Inner projections for a two-electron quantum dot, with screened Coulomb repulsion

Two electrons in ℝ² have H = ½(p₁² + p₂² + r₁² + r₂²) + V in oscillator units, with V = 1/(r + r³) at distance r. E is the lowest level with relative angular momentum 0 (a singlet) and an unexcited centre of mass.

Bounds are rounded outwards (lower ones down, upper ones up). Gaps come from the printed numbers.

Write the state as f(r) times the free exp(−r²/4). On f, H = 2 + K + V, and means ⟨…⟩ have the weight r exp(−r²/2). Here Krᵏ = k rᵏ − k² rᵏ⁻², so Kr = −1/r + r and Kr² = −4 + 2r². Its levels are 0, 2, 4, … ⟨Krᵏ⟩ = 0 and ⟨r⟩ = μ = √(π/2) ≈ 1.253314 give ⟨r⁻¹⟩ = μ, ⟨r²⟩ = 2, ⟨r³⟩ = 3μ, ⟨r⁴⟩ = 8, ⟨r⁵⟩ = 15μ, ⟨r⁶⟩ = 48 and ⟨r⁷⟩ = 105μ.

Schwarz's inequality gives V ≥ |g⟩⟨g|/⟨g²/V⟩ for any g. Choosing g = (K − ε)f makes this weaker repulsion solvable: it lifts as many of K's levels above ε as the quadratic form G = ⟨fg⟩ + ⟨g²/V⟩ has negative directions. Try f = 1 + r, with Kf = −1/r + r and 1/V = r + r³:
⟨f²⟩ = ⟨1 + 2r + r²⟩ = 1 + 2μ + 2 = 3 + 2μ
⟨f Kf⟩ = ⟨−1/r − 1 + r + r²⟩ = −μ − 1 + μ + 2 = 1
⟨(r + r³)f²⟩ = ⟨r + 2r² + 2r³ + 2r⁴ + r⁵⟩ = μ + 4 + 6μ + 16 + 15μ = 20 + 22μ
⟨(r + r³)f Kf⟩ = ⟨−1 − r + r⁴ + r⁵⟩ = −1 − μ + 8 + 15μ = 7 + 14μ
⟨(r + r³)(Kf)²⟩ = ⟨1/r − r − r³ + r⁵⟩ = μ − μ − 3μ + 15μ = 12μ.
So G ≈ 16.040 − 54.599ε + 47.573ε², which is never negative and proves nothing.

At ε = 0.573, one level must be lifted:
f = 1 + 1.1r − 0.066r²
g = −1.1/r − 0.309 + 0.4697r − 0.094182r²
⟨fg⟩ ≈ ⟨−1.1/r − 1.519 + 0.2024r + 0.442882r² − 0.1346r³ + 0.00621601r⁴⟩ ≈ −2.2146
⟨g²/V⟩ ≈ ⟨1.21/r + 0.6798 + 0.272141r + 0.596726r² − 0.659036r³ − 0.171549r⁴ + 0.287693r⁵ − 0.0884746r⁶ + 0.00887025r⁷⟩ ≈ 2.2096.
G ≈ −0.0050 < 0, so E − 2 ≥ 0.573. Bazley's projection on 1, 2, 4, 8 and 16 of K's eigenfunctions gives 0.199, 0.321, 0.435, 0.505 and 0.538.

Building f from the first n of 1, r, r², …, with Rayleigh–Ritz in the same, encloses E − 2. Gaps are relative to V's shift of this level, about 0.575.
n | lower | upper | gap | time
2 | 0.538 | 0.577 | 6.8% | 40 ms
3 | 0.5739 | 0.5754 | 0.26% | 10 ms
4 | 0.57440 | 0.57535 | 0.17% | 10 ms
6 | 0.57513 | 0.57530 | 0.030% | 20 ms
8 | 0.5752910 | 0.5752940 | 0.00052% | 30 ms
12 | 0.57529370 | 0.57529395 | 4.3×10⁻⁵% | 70 ms
16 | 0.5752939407 | 0.5752939445 | 6.6×10⁻⁷% | 0.10 s
So 2.5752939407 ≤ E ≤ 2.5752939445.